Replacing the long-range repulsion in a C₁₂H₁₂ hydrocarbon with one hexagon by a short-range lower bound

The molecule is C₁₂H₁₂, with the SMILES C=CC1=C(C=C)C(=C)C(=C)C=C1. Its 12 carbons, numbered in that order, have one π orbital each, and the 12 bonds are 1–2–3–4–5–6, 7–8, 9–10, 11–12, 3–12, 4–7, 7–9 and 9–11. The Hamiltonian is H = −Σ tᵢⱼhᵢⱼ + U Σ nᵢ↑nᵢ↓ + Σ Vᵢⱼ(nᵢ − 1)(nⱼ − 1), where hᵢⱼ = Σσ (c†ᵢσ cⱼσ + h.c.) hops along a bond. The hopping tᵢⱼ is 2.2 eV on 2–3, 3–12, 4–5, 4–7, 7–9 and 9–11, and 2.6 eV on the other bonds, with U = 11.26 eV. The geometry is idealized as flat, with bonds of 1.4 Å, regular rings, radial bonds from the rings and 120° angles in the chains; 1–2–3–4 and 3–4–5–6 are trans. The last sum has each pair of atoms once. At r Å apart, Vᵢⱼ is Ohno's form U/√(1 + (Ur/14.4)²) rounded to 0.01 eV, which at the shortest distances gives 7.59 eV at 1.40 Å, 5.25 eV at 2.425 Å and 4.68 eV at 2.80 Å.

E₀ is the lowest energy of this finite Pariser–Parr–Pople model with 12 π electrons. How much of the repulsion can a short-range model keep, while staying below it as an operator?

Bounds are rounded outwards (lower ones down, upper ones up), and the uniform repulsion W is rounded down. Errors come from the printed numbers.

Up to one-body terms the repulsion is ½Σᵢⱼ Vᵢⱼnᵢnⱼ, with Vᵢᵢ = U. Some of its rows are:
atom 1: 11.26, 7.59, 5.25, 3.67, 3.28, 2.51, 2.87, 2.31, 2.77, 2.20, 3.28, 4.68
atom 2: 7.59, 11.26, 7.59, 5.25, 4.68, 3.28, 3.67, 2.87, 3.28, 2.51, 3.67, 5.25
atom 3: 5.25, 7.59, 11.26, 7.59, 5.25, 3.67, 5.25, 3.67, 4.68, 3.28, 5.25, 7.59
atom 4: 3.67, 5.25, 7.59, 11.26, 7.59, 5.25, 7.59, 5.25, 5.25, 3.67, 4.68, 5.25
atom 5: 3.28, 4.68, 5.25, 7.59, 11.26, 7.59, 5.25, 4.68, 3.67, 2.87, 3.28, 3.67
atom 6: 2.51, 3.28, 3.67, 5.25, 7.59, 11.26, 4.68, 5.25, 3.28, 2.77, 2.77, 2.87

Put xᵢ = nᵢ − 1, so that Σxᵢ = 0; all eigenvalues below are on such neutral vectors. If V − W is positive semidefinite on them, dropping ½x·(V − W)x can only lower the energy. This is Onsager's argument, and it leaves the repulsion W and a one-body potential. The simpler model's ground state, tried in the full H, also gives an upper bound. A uniform on-site W can be as large as V's least eigenvalue, 1.589 eV, whose charge pattern is (0.07, −0.19, 0.43, −0.48, 0.21, −0.06, 0.44, −0.13, −0.37, 0.10, 0.25, −0.28). With W = 1.58 eV, the dropped term's mean in H's numerical ground state is spread over V's eigenvectors as follows.

eigenvalue v | ⟨x²⟩ along it | ½(v − 1.58)⟨x²⟩
1.589 | 0.7326 | 0.003
2.159 | 0.6298 | 0.182
2.452 | 0.5645 | 0.246
3.168 | 0.6259 | 0.497
3.494 | 0.5969 | 0.571
4.632 | 0.4834 | 0.738
6.106 | 0.2754 | 0.623
7.537 | 0.1282 | 0.382
8.978 | 0.1551 | 0.574
15.137 | 0.0762 | 0.517
16.937 | 0.0737 | 0.566

A small semidefinite program then chooses, for each of three ranges, a W that is positive semidefinite on neutral vectors and makes that mean nearly least, and V − W ⪰ 0 is checked exactly after rounding. The longest-ranged W is not shown. The table has each entry where some W isn't 0.

atom or pair | V | W on-site | W up to one bond
1 | 11.26 | 4.96 | 5.29
2 | 11.26 | 0.92 | 3.81
3 | 11.26 | 1.46 | 4.16
4 | 11.26 | 1.30 | 3.34
5 | 11.26 | 1.70 | 4.85
6 | 11.26 | 3.96 | 4.87
7 | 11.26 | 1.47 | 4.68
8 | 11.26 | 3.29 | 5.20
9 | 11.26 | 0.32 | 3.39
10 | 11.26 | 5.19 | 4.83
11 | 11.26 | 3.30 | 4.25
12 | 11.26 | 1.08 | 4.86
1–2 | 7.59 | 0 | 1.19
2–3 | 7.59 | 0 | 1.22
3–4 | 7.59 | 0 | 1.04
3–12 | 7.59 | 0 | 1.43
4–5 | 7.59 | 0 | 1.06
4–7 | 7.59 | 0 | 1.26
5–6 | 7.59 | 0 | 1.99
7–8 | 7.59 | 0 | 1.95
7–9 | 7.59 | 0 | 1.33
9–10 | 7.59 | 0 | 0.82
9–11 | 7.59 | 0 | 1.01
11–12 | 7.59 | 0 | 1.59

Each interacting model's energy is certified by Barta's inequality in Lieb's cone of spin-reflection-positive states, in about 4.7 s. The best determinant found, which breaks spin symmetry with |n↑ − n↓| up to 0.41, gives −24.502 eV, which is 1.896 eV above the last row's upper bound. Errors are measured from that bound, as shares of this correlation energy.

W | largest eigenvalue of V − W | dropped term's mean in H's state | Σ⟨nᵢ↑nᵢ↓⟩ in the simpler model | E₀ ≥ | E₀ ≤ | lower bound's error
none (Hartree) | 16.94 | 8.329 | 3.00 | −36.649 | −24.183 | 541%
uniform on-site | 15.36 | 4.899 | 2.66 | −32.176 | −25.282 | 305%
on-site | 14.57 | 3.329 | 2.44 | −30.285 | −25.682 | 205%
up to one bond | 10.73 | 1.646 | 2.34 | −28.211 | −26.196 | 96%
up to two bonds | 8.40 | 0.945 | 2.26 | −27.417 | −26.311 | 54%
all of V | 0.00 | 0.000 | 2.17 | −26.399 | −26.398 | –

Cutting V off in the fluctuations x, while keeping the one-body potential, isn't safe. Taking U alone or U and the bonds' Vᵢⱼ as W leaves least eigenvalues of −9.67 and −11.31 eV in V − W, and gives energies of about −15.280 and −35.204 eV, the first of which is above E₀.